6 repelling beads joined by 8 springs

Classical beads a to f move in three dimensions. Each of the springs ab, ad, ae, bc, be, cd, cf, de has the energy r²/2, and each of the 15 pairs of beads adds −ln r, r being their distance. Springs can cross. Enclose the lowest energy E₀.

Bounds are rounded outwards (lower ones down, upper ones up), the best c down, and energies in other dimensions up. Gaps come from the printed bounds.

For any w > 0, −ln r ≥ m(w) − wr²/2 with m = (1 + ln w)/2, and equality at w = 1/r². Giving each pair a weight w leaves Σ m(w) plus a quadratic form in the positions, with the matrix Ω = L − L(w), where L is the springs' graph Laplacian and L(w) that of the weights. So Ω ⪰ 0 proves E₀ ≥ Σ m(w).

Equal weights. The degrees are 3, 3, 3, 3, 3, 1, and det(λ − L) = λ(λ − 3)²(λ − 4)(λ² − 6λ + 4). Its lowest nonzero root, 0.7639, must cover the eigenvalue 6w of L(w), so w = 0.1273 (rounded down) and E₀ ≥ −7.96.

Paths. There are 8, 5, 2 pairs at graph distances D = 1, 2, 3. Try w = c/D². By Cauchy–Schwarz a pair's r² is at most D times the sum of r² along a shortest path, so it loads each spring there by c/D, shared equally among such paths. The loads, divided by c, are
cf: 1 + 2/2 + 2/3 = 2.6667
bc cd: 1 + (7/3)/2 + 1/3 = 2.5
ab ad be de: 1 + (5/6)/2 + (1/2)/3 = 1.5833
ae: 1
Loads up to 1 keep Ω ⪰ 0, so c ≈ 0.3750. The unrounded c gives m ≈ 0.0096, −0.6836, −1.0890 and E₀ ≥ −5.52. Testing Ω directly allows c = 0.4461, for −4.22.

Free weights. E is convex in the Gram matrix of the beads, so its minimum in 5 dimensions is easy to find, and its unrounded distances give the best w, here rounded down.
pairs | D | r | w | m
ab ad be de | 1 | 1.228 | 0.663 | 0.2945
ae | 1 | 0.903 | 1.22 | 0.5994
bc cd | 1 | 1.633 | 0.375 | 0.0096
cf | 1 | 1.679 | 0.354 | −0.0192
ac ce | 2 | 2.485 | 0.161 | −0.4132
bd | 2 | 1.289 | 0.601 | 0.2454
bf df | 2 | 3.244 | 0.095 | −0.6769
af ef | 3 | 4.147 | 0.0581 | −0.9228
Ω has the diagonal 0.235, 0.603, 1.574, 0.603, 0.235, 0.34, and exact elimination finds only the positive pivots 0.235, 0.120, 0.165, 0.004, 0.0009. So E₀ ≥ −2.003. Weights of 14 digits (<0.01 s) give −1.9910741, and with the best of 150 descents in 3D,
−1.9910741 ≤ E₀ ≤ −1.9910740.

Relative to the spring energy, which the virial theorem fixes at 7.5, the gap is 80% with equal weights, 47% with paths, 30% with the best c and under 0.0001% with free weights. The relaxed optimum spans 3 dimensions (numerically), with Σx² = 12.8, 0.831, 0.408 along its principal axes. The best energies found in 1D (−0.7796) and in 2D (−1.8677) obey the same bound.